Three-index conditions on a few orbitals: H₂AlNH, (7e, 7o)

The model geometry is planar C2v, with these bond lengths in Å: Al–N 1.75; N–H1 1.01; Al–H2, Al–H3 1.59. Angles: Al–N–H1 180°, H2–Al–N 117°. H is the Coulomb Hamiltonian of 7 electrons in the 7 natural orbitals of a ²B₂ CASSCF/def2-SVP solution, with 8 inner orbitals (6 a₁, 1 b₁, 1 b₂) kept full. This finite model is defined by its integrals in double precision, and its lower bounds say nothing about the continuum.

Orbitals (C2v labels; main atomic weights; outer means beyond the valence shells):
1 (a₁): σ(Al–H); H2/H3 1s 54%, Al 3s 32%
2 (b₁): N 2pπ
3 (b₂): σ(Al–H); H2/H3 1s 61%, Al 3p 38%
4 (b₂): N 2p
5 (a₁): σ*(Al–H); Al 3s 46%, H2/H3 1s 43%
6 (b₁): partly outer N p
7 (b₂): σ*(Al–H); Al 3p 56%, H2/H3 1s 35%

The determinant Φ with occupations |2221000⟩ and unpaired spins up lies at −297.9482 hartree. E is H's lowest doublet eigenvalue, in millihartree (mEh) from there, and −E will be called the correlation energy. On which orbitals must T1 and T2′ be imposed to mend the DQG lower bound?

Energy bounds are rounded outwards (lower ones down, upper ones up). The gaps and percentages that follow come from the printed numbers.

⟨H⟩ is linear in the one- and two-electron density matrices (the moments), so its minimum under conditions that every state obeys is a lower bound, here certified in interval arithmetic. The minimizing moments are called the optimum. With annihilators a, occupations n = a†a and their total N, ⟨B†B⟩ ≥ 0 for any linear combination B of monomials aa (D), a†a† (Q) or a†a (G). For aaa (T1) or a†aa (T2), the three-electron terms cancel in ⟨B†B + BB†⟩ ≥ 0. T2′ is ⟨B†B + CC†⟩ ≥ 0, where C is of type a†aa and B adds single annihilators to it. With S_z = S = 1/2, the sum rules are ⟨X(N↑ − 4)⟩ = ⟨X(N↓ − 3)⟩ = ⟨XS₊⟩ = 0 for X = 1 or a†a.

Full CI (208 ²B₂ functions) gives a state Ψ with the leading weights |2221000⟩ 0.966, |2021020⟩ 0.010, |1211101⟩ 0.0084, |2201200⟩ 0.0056, |0221200⟩ 0.0033, |2201002⟩ 0.0017 and occupations 1.982, 1.977, 1.974, 1.000, 0.028, 0.023, 0.016. Ψ proves E ≤ −43.6648 and is numerically exact, so a lower bound's gap to that is its own slack. DQG gives E ≥ −45.93 in 0.2 s, a gap of 2.2652 mEh, or 5.2% of the correlation energy.

Restricted to k orbitals, T1 and T2′ are matrices with one row for each operator, or C(2k,3) + 2k C(2k,2) + 2k rows. The DQG optimum, with (uncertified) occupations 1.980, 1.972, 1.973, 1.004, 0.030, 0.026, 0.016, violates them by over 10⁻⁵ on 11 of the 21 pairs, 32 of the 35 triples and 35 of the 35 quadruples of orbitals. An eigenvalue is the least value of a condition's mean square over B with coefficients of norm 1. Each line below adds the conditions on one of the most violated sets to DQG, or on all sets of a size at once, as separate matrices.
orbitals | rows | lowest eigenvalue | E ≥ | DQG gap closed
{2,5} | 32 | −0.0015 | −45.93 | 0%
{1,6} | 32 | −0.0014 | −45.93 | 0%
{1,2,6} | 116 | −0.0057 | −45.75 | 7.9%
{2,4,6} | 116 | −0.0035 | −45.74 | 8.4%
{4,6,7} | 116 | −0.0028 | −45.91 | 0.9%
{1,2,4,6} | 288 | −0.0086 | −45.555 | 17%
{1,2,5,6} | 288 | −0.0070 | −45.67 | 11%
{1,2,3,6} | 288 | −0.0069 | −45.71 | 9.7%
{1,2,6,7} | 288 | −0.0063 | −45.70 | 10%
all pairs | 672 | – | −45.87 | 2.6%
all triples | 4060 | – | −45.432 | 22%

Now grow the best of those quadruples, 1 [σ(Al–H)], 2 [N 2pπ], 4 [N 2p] and 6 [partly outer N p], by adding each time the orbital that exposes the lowest eigenvalue. The DQG optimum violates T1 on the set. Take B₁ = a₆↓a₆↑a₄↓ and B₂ = a₄↓a₂↓a₂↑ (braces are anticommutators).
rounded mean of | Ψ | DQG
{B₁†, B₁} = n₄↓n₆↑n₆↓ + (1−n₄↓)(1−n₆↑)(1−n₆↓) = 1 − n₄↓ − n₆↑ − n₆↓ + n₄↓n₆↑ + n₄↓n₆↓ + n₆↑n₆↓ | 0.986 | 0.987
{B₂†, B₂} = n₂↑n₂↓n₄↓ + (1−n₂↑)(1−n₂↓)(1−n₄↓) | 0.011 | 0.007
{B₁†, B₂} = [n₄↓ + (1−n₄↓)]a†₆↑a†₆↓a₂↓a₂↑ = a†₆↑a†₆↓a₂↓a₂↑ | −0.101 | −0.101
In the last column the cross term's size exceeds the Cauchy–Schwarz limit √(0.987×0.007) = 0.083. For B = B₁ + 8B₂, ⟨B†B + BB†⟩ = 0.987 + 64×0.007 − 16×0.101 = −0.181, against 0.074 in Ψ.
The DQG optimum violates T2′ on the set. Take B₁ = a†₂↑a₆↓a₄↓ and B₂ = a†₆↑a₄↓a₂↓.
rounded mean of | Ψ | DQG
{B₁†, B₁} = (1−n₂↑)n₄↓n₆↓ + n₂↑(1−n₄↓)(1−n₆↓) = n₂↑ − n₂↑n₄↓ − n₂↑n₆↓ + n₄↓n₆↓ | 0.9862 | 0.9867
{B₂†, B₂} = n₂↓n₄↓(1−n₆↑) + (1−n₂↓)(1−n₄↓)n₆↑ | 0.0115 | 0.0075
{B₁†, B₂} = [n₄↓ + (1−n₄↓)]a†₆↑a†₆↓a₂↓a₂↑ = a†₆↑a†₆↓a₂↓a₂↑ | −0.1005 | −0.1015
In the last column the cross term's size exceeds the Cauchy–Schwarz limit √(0.9867×0.0075) = 0.0860. For B = B₁ + 8B₂, ⟨B†B + BB†⟩ = 0.9867 + 64×0.0075 − 16×0.1015 = −0.1573, against 0.1142 in Ψ. With 288 rows on {1,2,4,6} (0.3 s), E ≥ −45.555: 17% of the DQG gap is closed.

Adding orbital 3, 5 or 7 would expose an eigenvalue of −0.0031, −0.0016 or −0.0029, so 3 [σ(Al–H)] is next. The previous optimum violates T1 on the enlarged set. Take B₁ = a₄↓a₂↓a₂↑ and B₂ = a₆↑a₃↓a₂↓.
rounded mean of | Ψ | optimum
{B₁†, B₁} = n₂↑n₂↓n₄↓ + (1−n₂↑)(1−n₂↓)(1−n₄↓) = 1 − n₂↑ − n₂↓ − n₄↓ + n₂↑n₂↓ + n₂↑n₄↓ + n₂↓n₄↓ | 0.0115 | 0.0105
{B₂†, B₂} = n₂↓n₃↓n₆↑ + (1−n₂↓)(1−n₃↓)(1−n₆↑) | 0.0007 | 0.0005
{B₁†, B₂} = −[n₂↓ + (1−n₂↓)]a†₂↑a†₄↓a₆↑a₃↓ = −a†₂↑a†₄↓a₆↑a₃↓ | −0.0016 | −0.0032
In the last column the cross term's size exceeds the Cauchy–Schwarz limit √(0.0105×0.0005) = 0.0023. For B = B₁ + 3B₂, ⟨B†B + BB†⟩ = 0.0105 + 9×0.0005 − 6×0.0032 = −0.0042, against 0.0082 in Ψ.
The previous optimum violates T2′ on the enlarged set. Take B₁ = a†₆↓a₄↓a₂↑ and B₂ = a†₆↓a₆↑a₃↓.
rounded mean of | Ψ | optimum
{B₁†, B₁} = n₂↑n₄↓(1−n₆↓) + (1−n₂↑)(1−n₄↓)n₆↓ = n₆↓ + n₂↑n₄↓ − n₂↑n₆↓ − n₄↓n₆↓ | 0.0122 | 0.0140
{B₂†, B₂} = n₃↓n₆↑(1−n₆↓) + (1−n₃↓)(1−n₆↑)n₆↓ | 0.0014 | 0.0001
{B₁†, B₂} = [(1−n₆↓) + n₆↓]a†₂↑a†₄↓a₆↑a₃↓ = a†₂↑a†₄↓a₆↑a₃↓ | 0.0016 | 0.0032
In the last column the cross term's size exceeds the Cauchy–Schwarz limit √(0.0140×0.0001) = 0.0012. For B = B₁ − 3B₂, ⟨B†B + BB†⟩ = 0.0140 + 9×0.0001 − 6×0.0032 = −0.0043, against 0.0152 in Ψ. With 580 rows on {1,2,3,4,6} (0.5 s), E ≥ −45.403: 23% of the DQG gap is closed.

Adding orbital 5 or 7 would expose an eigenvalue of −0.0022 or −0.0032, so 7 [σ*(Al–H)] is next. The previous optimum violates T1 on the enlarged set. Take B₁ = a₇↑a₆↓a₄↓, B₂ = a₇↓a₄↑a₂↓ and B₃ = a₄↓a₄↑a₂↓, with {B₁†, B₂} = 0.
rounded mean of | Ψ | optimum
{B₁†, B₁} = n₄↓n₆↓n₇↑ + (1−n₄↓)(1−n₆↓)(1−n₇↑) = 1 − n₄↓ − n₆↓ − n₇↑ + n₄↓n₆↓ + n₄↓n₇↑ + n₆↓n₇↑ | 0.9795 | 0.9800
{B₂†, B₂} = n₂↓n₄↑n₇↓ + (1−n₂↓)(1−n₄↑)(1−n₇↓) | 0.0081 | 0.0076
{B₃†, B₃} = n₂↓n₄↑n₄↓ + (1−n₂↓)(1−n₄↑)(1−n₄↓) | 0.0018 | 0.0010
{B₁†, B₃} = [n₄↓ + (1−n₄↓)]a†₆↓a†₇↑a₄↑a₂↓ = a†₆↓a†₇↑a₄↑a₂↓ | −0.0225 | −0.0321
{B₂†, B₃} = [n₂↓n₄↑ − (1−n₂↓)(1−n₄↑)]a†₇↓a₄↓ = −(1 − n₂↓ − n₄↑)a†₇↓a₄↓ | 0.0027 | 0.0030
For B = B₁ − 7B₂ + 19B₃, the last column gives ⟨B†B + BB†⟩ = 0.9800 + 49×0.0076 + 361×0.0010 − 38×0.0321 − 266×0.0030 = −0.3044, against 0.4530 in Ψ.
The previous optimum violates T2′ on the enlarged set. For B = a†₇↑a₆↑a₂↑, {B†, B} = n₂↑n₆↑(1−n₇↑) + (1−n₂↑)(1−n₆↑)n₇↑ = n₇↑ + n₂↑n₆↑ − n₂↑n₇↑ − n₆↑n₇↑ has the mean 0.0007 in Ψ, but −0.0011 in that optimum. With 1,024 rows on {1,2,3,4,6,7} (1.1 s), E ≥ −44.527: 62% of the DQG gap is closed.

Orbital 5 [σ*(Al–H)] comes last. With 1,652 rows on {1,2,3,4,5,6,7} (2.8 s), E ≥ −43.6817: 99.3% of the DQG gap is closed, and 0.0169 mEh (0.039% of the correlation energy) is left.

Leaving one orbital out loses part of the full gain, from DQG to T1 and T2′ on all orbitals:
orbital | occupation in Ψ | E ≥ | share of the full gain lost
1 [σ(Al–H)] | 1.982 | −44.429 | 33%
2 [N 2pπ] | 1.977 | −44.476 | 35%
3 [σ(Al–H)] | 1.974 | −44.735 | 47%
4 [N 2p] | 1.000 | −45.036 | 60%
5 [σ*(Al–H)] | 0.028 | −44.527 | 38%
6 [partly outer N p] | 0.023 | −44.462 | 35%
7 [σ*(Al–H)] | 0.016 | −44.957 | 57%

So 6 of the 7 orbitals, with 62% of the rows, bring 62% of what all 7 gain.